Contact forces on a line: energy bounds for AABBC with masses 6 : 1 : 2

Particles on a continuous line, at zero total momentum, have H = Σpᵢ²/2mᵢ − Σgᵢⱼ δ(xᵢ − xⱼ), with ħ = 1, masses m_A = 6, m_B = 1 and m_C = 2, and couplings g_AA = 1, g_AB = 4, g_AC = 3, g_BB = 3 and g_BC = 2. Like particles are bosons. Bound the bottom E of the spectrum of AABBC, and test its stability.

Bounds given as decimals are rounded outwards (lower ones down, upper ones up), and decimal values of ε down. Percentages come from the printed numbers.

Pairs. If the kinetic energy is shared out as Σaᵢⱼpᵢⱼ², with pᵢⱼ conjugate to xᵢ − xⱼ, each attractive pair contributes at least −g²/4a. With μ the reduced mass, the naive a = 1/(8μ) drops the pairs' overall motion, and Hall and Post's a = (mᵢ + mⱼ)/(2μΣm) does not. Their optimized version also mixes spectators' momenta into each pᵢⱼ (particles are numbered alphabetically). Percentages are gaps to the best upper bound, relative to its size.
The attractive pairs AA, AB, AC, BB and BC get a = (1/24, 7/48, 1/12, 1/4, 3/16) and E ≥ −6 + 4 × (−192/7) + 2 × (−27) − 9 + 2 × (−16/3) = −3977/21 (108%), or a = (1/8, 49/192, 1/6, 1/8, 9/64) and E ≥ −2 + 4 × (−768/49) + 2 × (−27/2) − 18 + 2 × (−64/9) ≥ −123.92 (36%). With p₁₂ = (p₁ − p₂)/2, p₁₃ = (p₁ − p₃)/2 + (7/29)p₂ + (31/116)p₄ + (33/116)p₅, p₁₅ = (p₁ − p₅)/2 + (1/7)p₂ + (17/84)(p₃ + p₄), p₃₄ = (p₃ − p₄)/2 and p₃₅ = (p₃ − p₅)/2 − (8/75)(p₁ + p₂) − (7/75)p₄, the shares can be a = (0.049738, 0.27065, 0.17451, 0.25322, 0.15550), rounded down, and E ≥ −111.68 (23%).

Orderings. Cut space into the orderings of the particles, and split each contact's g into shares y and y′ for the two orderings that meet there. In one ordering, give the particles numbers u that step up by y from left to right. Completing the squares |∂ᵢΨ + 2mᵢuᵢΨ|², with Σmu shifted to 0, absorbs those shares and leaves the energy ε = −2[Σmu² − (Σmu)²/Σm], so E ≥ min ε. One choice is y = g/2. Another is Barta's, 2mᵢuᵢ = −∂ᵢ ln ψ for ψ = exp(−Σκᵢⱼ|xᵢ − xⱼ|) with κ = μg, and then ε is ψ's local energy. Mirror images are counted together.
Here κ = 3 (AA), 24/7 (AB), 9/2 (AC), 3/2 (BB) and 4/3 (BC).
ordering | ε for y = g/2 | 2mu from ψ | its ε
AABBC | −3199/32 | −201/14, −117/14, 169/42, 295/42, 35/3 | −89.79
AABCB | −551/8 | −201/14, −117/14, 169/42, 9, 407/42 | −98.30
AACBB | −1639/32 | −201/14, −117/14, 19/3, 281/42, 407/42 | −102.36
ABABC | −407/2 | −201/14, −17/6, −3/2, 295/42, 35/3 | −80.08
ABACB | −5407/32 | −201/14, −17/6, −3/2, 9, 407/42 | −88.59
ABBAC | −7903/32 | −201/14, −17/6, 1/6, 75/14, 35/3 | −57.63
ABBCA | −7255/32 | −201/14, −17/6, 1/6, 8/3, 201/14 | −40.17
ABCAB | −4999/32 | −201/14, −17/6, 0, 15/2, 407/42 | −72.84
ABCBA | −220 | −201/14, −17/6, 0, 17/6, 201/14 | −42.39
ACABB | −3823/32 | −201/14, −8/3, 9/14, 281/42, 407/42 | −88.33
ACBAB | −1271/8 | −201/14, −8/3, −1/6, 15/2, 407/42 | −70.61
BAABC | −1879/32 | −407/42, −15/2, −3/2, 295/42, 35/3 | −110.53
BAACB | −37 | −407/42, −15/2, −3/2, 9, 407/42 | −119.04
BABAC | −1407/8 | −407/42, −15/2, 1/6, 75/14, 35/3 | −88.08
BACAB | −103 | −407/42, −15/2, 0, 15/2, 407/42 | −103.29
BBAAC | −1639/32 | −407/42, −281/42, −9/14, 75/14, 35/3 | −105.79
Halving is limited by ABBAC, where u = (0, 2, 7/2, 11/2, 7) and E ≥ −2[1183/4 − (105/2)²/16] = −7903/32 (171%). Barta's choice is limited by BAACB, and gives E ≥ −119.04 (31%).

Best shares. Maximizing min ε, with y + y′ ≥ g at each contact, is a convex problem, whose solution is rounded here. The last column compares its multipliers with the orderings' probabilities in the best one-term trial state, each rounded so that they add up to 1.
ordering | y | ε | probability
AABBC | 0.5, 2.62, 1.5, −0.32 | −92.37 | 0.042 / 0.043
AABCB | 0.5, 2.69, 0.24, 2.32 | −92.36 | 0.057 / 0.053
AACBB | 0.5, 2.04, 1.76, 1.5 | −91.76 | 0.066 / 0.059
ABABC | 0.39, 1.38, 3.14, −0.29 | −92.37 | 0.045 / 0.050
ABACB | 0.43, 1.31, 2.02, 2.29 | −91.80 | 0.061 / 0.061
ABBAC | 0.46, 1.5, 0.86, 2.02 | −91.97 | 0.035 / 0.047
ABBCA | 0.58, 1.5, 0.72, 0.98 | −92.49 | 0.019 / 0.030
ABCAB | 0.57, 1.24, 0.98, 3.39 | −91.68 | 0.050 / 0.058
ABCBA | 0.61, 1.28, 1.28, 0.61 | −92.29 | 0.010 / 0.015
ACABB | 0.8, 0.96, 2.88, 1.5 | −92.41 | 0.071 / 0.068
ACBAB | 0.91, 0.76, 1.12, 3.42 | −92.05 | 0.049 / 0.058
BAABC | 3.61, 0.5, 3.2, −0.24 | −91.81 | 0.101 / 0.094
BAACB | 3.57, 0.5, 2.13, 2.24 | −92.17 | 0.135 / 0.115
BABAC | 3.54, 0.95, 0.8, 2.09 | −92.22 | 0.085 / 0.089
BACAB | 3.43, 0.87, 0.87, 3.43 | −92.13 | 0.059 / 0.054
BBAAC | 1.5, 3.05, 0.5, 2.2 | −92.09 | 0.115 / 0.106
So E ≥ −92.49, and with six decimals in y, E ≥ −92.09 (1.1%, 0.1 s).

Upper bounds. The state exp(−Σ c × gap between neighbours) is continuous if each rate c depends only on the two groups that the gap separates, and an ordering then has weight Π1/c, as does its mirror image.
Barta's ψ has c = 201/14 (A|ABBC), 407/42 (B|AABC), 35/3 (C|AABB), 159/7 (AA|BBC), 361/21 (AB|ABC), 715/42 (AC|ABB), 344/21 (BB|AAC) and 785/42 (BC|AAB), and the weighted mean of its unrounded ε gives E ≤ −88.73. Rates (17, 9, 11, 22, 19, 19, 16, 18) give −90.50, and a sum of six such terms gives −91.12 (12 s).

Result. The same method bounds the fragments, whose energies are the break-up thresholds. For the whole cluster, −92.09 ≤ E ≤ −91.12. The thresholds obey E(AABB) ≥ −53.51, E(AABC) ≥ −49.48, E(ABBC) ≥ −39.22 and E(ABB) + E(AC) ≥ −27.42, and the rest are no lower than the last, so AABBC is stable by at least 37.